Frustrating spins 1/2 on a 7-site fragment of the triangular lattice

All 7 sites have spin s = 1/2. H = Σ J Sᵢ·Sⱼ over 10 bonds:
J = 1 on 1–3, 2–3, 2–4, 3–6, 3–7, 4–5, 4–7
J = x on 1–2, 3–4, 6–7
As x rises from 0, bound the first point x* at which the ground state's total spin changes.

Bounds are rounded outwards (lower ones down, upper ones up), and the intercepts and slopes of the states' lines are rounded up. Percentages come from the printed bounds.

Write H = A + xB. For x ≤ 0, Lieb–Mattis applies to the sublattices {1,2,5,6,7} and {3,4}, of spins 5×1/2 = 5/2 and 2×1/2 = 1, so S = 3/2. Let E be the lowest energy with S = 3/2, and F that of the other 3 sectors. Certified diagonalization (<0.1 s) gives, at x = 0:
S | multiplets | energy ≥ | slope ⟨B⟩ ≤
1/2 | 14 | −2.374 | 0.220
3/2 | 14 | −2.700 | 0.633
5/2 | 6 | −0.907 | 0.621
7/2 | 1 | 1.749 | 0.751

Split B into solvable pieces:
  S₁·S₂ ≥ −(1/2)×(1/2 + 1) = −0.75; likewise S₆·S₇
  S₃·S₄ ≥ −(1/2)×(1/2 + 1) = −0.75
So B ≥ −2×0.75 − 0.75 = −2.25. By Weyl, F ≥ −2.374 − 2.25x while E's state at x = 0 gives E ≤ −2.699 + 0.633x, so x* ≥ 0.325/2.883 ≥ 0.112.

E and F are concave, so they lie above their chords and below their states' lines ⟨A⟩ + x⟨B⟩. The spin holds while one of E's lines is under F's chords, and has changed once one of F's lines is under E's chords. A coarse scan first finds the spin changed at x = 0.5, so start there.
x = 0.5: E ≥ −2.404 with line −2.672 + 0.539x, and F ≥ −2.412 (S = 1/2) with line −2.214 − 0.395x.
  −2.672 + 0.539x minus F's chord is −0.298 at 0 and 0.0095 at 0.5, so x* ≥ 0.5×0.298/0.3075 ≥ 0.4845.
  −2.214 − 0.395x minus E's chord is 0.486 at 0 and −0.0075 at 0.5, so x* ≤ 0.5×0.486/0.4935 ≤ 0.4925.
x = 0.49: E ≥ −2.4088 with line −2.6739 + 0.5413x, and F ≥ −2.408 (S = 1/2) with line −2.2212 − 0.3811x.
  [0, 0.49] is safe: at worst, at 0.49, −2.4086 < −2.4080.
  −2.6739 + 0.5413x minus F's chord is −0.000663 at 0.49 and 0.00875 at 0.5, so x* ≥ 0.49 + 0.01×0.000663/0.009413 ≥ 0.4907.
  −2.2212 − 0.3811x minus E's chord is 0.000861 at 0.49 and −0.00775 at 0.5, so x* ≤ 0.49 + 0.01×0.000861/0.008611 ≤ 0.4910.

So 0.4907 ≤ x* ≤ 0.4910. The width is 0.061% of the lower end, and Weyl's bound reached 23% of that end. To first order in x, S = 1/2 would cross at (−2.374 + 2.7)/(0.633 − 0.22) ≈ 0.789. Classical spins start to cant near 0.423. Further diagonalization finds a ground state with S = 1/2 at x = 0.492, 0.5, 1, 1.5, 2, 3, 5 and 10.